Whole electrons as constraints: triplet BeN⁻ as its bond stretches, (6e, 7o)

The bond length is set to r = 1.5, 3, 3.8 and 4.8 Å. At each point H is the Coulomb Hamiltonian of 6 electrons in the 7 active orbitals of a ³B₂ CASSCF/cc-pVTZ solution, with 3 inner orbitals (3 a₁) kept full. This finite model is defined by its integrals in double precision, and its lower bounds say nothing about the continuum.

The active orbitals are rotated to diagonalize their Löwdin population on one side of the bond, A (Be), assigned to A if that exceeds ½, and made natural within each side. At 4.8 Å, A has orbitals 1, 2, 3 and 4 of these (C2v labels):
1 (a₁): Be 2sσ
2 (b₁): Be 2pπ
3 (a₁): Be 2pσ
4 (b₂): Be 2pπ
5 (b₁): N 2pπ
6 (a₁): N 2pσ
7 (b₂): N 2pπ

E(r) is H's lowest triplet eigenvalue, in millihartree (mEh) from −69.069 hartree, and the stretching energy is E(4.8 Å) − E(1.5 Å). Do the density-matrix lower bounds share out fractions of an electron, and what does it buy to forbid that?

Energy bounds are rounded outwards (lower ones down, upper ones up). The gaps and percentages that follow come from the printed numbers.

⟨H⟩ is linear in the one- and two-electron density matrices (the moments), so its minimum under conditions that every state obeys is a lower bound, here certified in interval arithmetic. The minimizing moments are called the optimum. With annihilators a, occupations n = a†a and their total N, ⟨B†B⟩ ≥ 0 for any linear combination B of monomials aa (D), a†a† (Q) or a†a (G). For aaa (T1) or a†aa (T2), the three-electron terms cancel in ⟨B†B + BB†⟩ ≥ 0. With S_z = S = 1, the sum rules are ⟨X(N↑ − 4)⟩ = ⟨X(N↓ − 2)⟩ = ⟨XS₊⟩ = 0 for X = 1 or a†a.

A count K, meaning a sum of occupations with integer coefficients, has integer eigenvalues, so ⟨(K − j)(K − j − 1)⟩ ≥ 0 for every whole j. This cut is linear in the moments. It says that if ⟨K⟩ has the fractional part f, then K's variance is at least f(1 − f), where G only asks for 0.

Full CI gives a numerically exact trial state Ψ, and a stretching energy of 112.928 mEh. Each lower bound below is followed by its gap to the trial energy, as a share of that. N_A counts the active electrons on A, and is listed by its mean and variance (rounded and uncertified). A ! marks a variance that no state could have.
r | E ≤ | N_A in Ψ | E ≥ by DQG | its N_A | E ≥ by DQG+T1+T2 | its N_A
1.5 Å | −0.221 | 2.773, 0.649 | −8.54 (7.4%) | 2.778, 0.621 | −0.603 (0.34%) | 2.773, 0.645
3 Å | 108.70 | 2.862, 0.138 | 89.04 (17%) | 2.746, 0.115 ! | 106.32 (2.1%) | 2.818, 0.132 !
3.8 Å | 112.178 | 2.982, 0.022 | 97.30 (13%) | 2.830, 0.024 ! | 111.828 (0.31%) | 2.962, 0.027 !
4.8 Å | 112.707 | 2.998, 0.003 | 96.10 (15%) | 2.825, 0.006 ! | 112.418 (0.26%) | 2.946, 0.009 !
So at 4.8 Å, DQG and DQG+T1+T2 share the charge between the sides as no state or mixture of states could.

At 4.8 Å, Ψ has the leading weights |2100111⟩ 0.928, |0102111⟩ 0.035, |0120111⟩ 0.035, |2000211⟩ 0.0019 (digits are occupations), and the mean occupations 1.86, 1.00, 0.07, 0.07, 1.00, 1.00, 1.00. The DQG optimum has 1.75, 0.80, 0.14, 0.14, 1.08, 1.03, 1.07. A search over coefficients 0 and ±1 now adds, at first one at a time, cuts that are violated by over 0.001 (n with no arrow counts both spins). Each line describes the optimum under the cuts above it, only the first few are shown, and a sum marked ≈ was taken before rounding. From DQG, each line's cut is the best of up to six tried, except an opening one for N_A.

From DQG, where E ≥ 96.10:
K = N_A = n₁ + n₂ + n₃ + n₄ has the mean 1.747 + 0.802 + 0.136 + 0.140 ≈ 2.825 and, from its terms' variances and covariances, the variance 0.429 + 0.178 + 0.215 + 0.220 + 2(−0.070 − 0.190 − 0.192 − 0.040 − 0.045 + 0.020) ≈ 0.006, below 0.825×0.175 = 0.144 (in Ψ, 2.998 and 0.003). Imposing ⟨(K − 2)(K − 3)⟩ ≥ 0 gives E ≥ 106.95, with 65% of the gap closed.
K = n₁↓ + n₂↑ + n₃↑ + n₄↑ + n₅↑ + n₆↑ + n₇↑ − n₁↑ − n₂↓ − n₃↓ − n₄↓ has the mean 2.304 and the variance 0.098, below 0.304×0.696 = 0.212 (in Ψ, 2.251 and 0.189). Imposing ⟨(K − 2)(K − 3)⟩ ≥ 0 gives E ≥ 107.21, with 67% of the gap closed so far.

From DQG+T1+T2, where E ≥ 112.418:
K = N_A = n₁ + n₂ + n₃ + n₄ has the mean 2.946 and the variance 0.009, below 0.946×0.054 = 0.051 (in Ψ, 2.998 and 0.003). Imposing ⟨(K − 2)(K − 3)⟩ ≥ 0 gives E ≥ 112.685, with 92% of the gap closed.

At 3 Å, the orbitals are 1 [Be 2sσ, a₁], 2 [Be 2pπ, b₁], 3 [Be 2pσ, a₁], 4 [Be 2pπ, b₂], 5 [N 2pπ, b₁], 6 [N 2pσ, a₁] and 7 [N 2pπ, b₂], with the first 4 on A. Ψ has the leading weights |2100111⟩ 0.757, |2000211⟩ 0.116, |0102111⟩ 0.031, |0120111⟩ 0.025, and the mean occupations 1.83, 0.86, 0.10, 0.08, 1.14, 1.00, 1.00. The DQG optimum has 1.73, 0.63, 0.25, 0.15, 1.14, 1.10, 1.01.

From DQG, where E ≥ 89.04:
K = N_A = n₁ + n₂ + n₃ + n₄ has the mean 1.726 + 0.625 + 0.246 + 0.149 ≈ 2.746 and, from its terms' variances and covariances, the variance 0.433 + 0.270 + 0.266 + 0.233 + 2(−0.077 − 0.187 − 0.204 − 0.055 − 0.043 + 0.023) ≈ 0.115, below 0.746×0.254 = 0.189 (in Ψ, 2.862 and 0.138). Imposing ⟨(K − 2)(K − 3)⟩ ≥ 0 gives E ≥ 92.74, with 19% of the gap closed.
K = n₃↑ + n₆ + n₇ has the mean 2.190 and the variance 0.118, below 0.190×0.810 = 0.154 (in Ψ, 2.059 and 0.065). Imposing ⟨(K − 2)(K − 3)⟩ ≥ 0 gives E ≥ 92.88, with 20% of the gap closed so far.
K = n₁ + n₂ + n₃↑ + n₄ has the mean 2.704 and the variance 0.197, below 0.704×0.296 = 0.208 (in Ψ, 2.827 and 0.167). Imposing ⟨(K − 2)(K − 3)⟩ ≥ 0 gives E ≥ 92.95, with 20% of the gap closed so far.
K = n₂↑ + n₅ has the mean 1.354 and the variance 0.216, below 0.354×0.646 = 0.229 (in Ψ, 1.366 and 0.235). Imposing ⟨(K − 1)(K − 2)⟩ ≥ 0 gives E ≥ 93.00, with 20% of the gap closed so far.

From DQG+T1+T2, where E ≥ 106.32:
K = N_A = n₁ + n₂ + n₃ + n₄ has the mean 2.818 and the variance 0.132, below 0.818×0.182 = 0.149 (in Ψ, 2.862 and 0.138). Imposing ⟨(K − 2)(K − 3)⟩ ≥ 0 gives E ≥ 106.55, with 9.7% of the gap closed.

The lower bounds after up to 74 such cuts each (at most 12 a round), with the share of each gap that the cut for N_A alone closes, and that all of them close (– if the search found none violated by over 0.001 at the start, or there was no gap):
r | DQG and cuts | N_A alone | all cuts | DQG+T1+T2 and cuts | N_A alone | all cuts
1.5 Å | −8.38 (7.2%) | – | 1.9% | −0.603 (0.34%) | – | –
3 Å | 93.12 (14%) | 19% (E ≥ 92.74) | 21% | 106.55 (1.9%) | 9.7% (E ≥ 106.55) | 9.7%
3.8 Å | 105.07 (6.3%) | 49% (E ≥ 104.55) | 52% | 111.904 (0.24%) | 22% (E ≥ 111.904) | 22%
4.8 Å | 107.47 (4.6%) | 65% (E ≥ 106.95) | 68% | 112.685 (0.019%) | 92% (E ≥ 112.685) | 92%

At 4.8 Å, DQG with cuts (13 s, the whole search included) is still looser than DQG+T1+T2 without (4.0 s). In this orbital space the stretching energy is at least 96.10 − (−0.221) = 96.321 mEh by DQG, and at least 112.685 − (−0.221) = 112.906 by DQG+T1+T2 and cuts.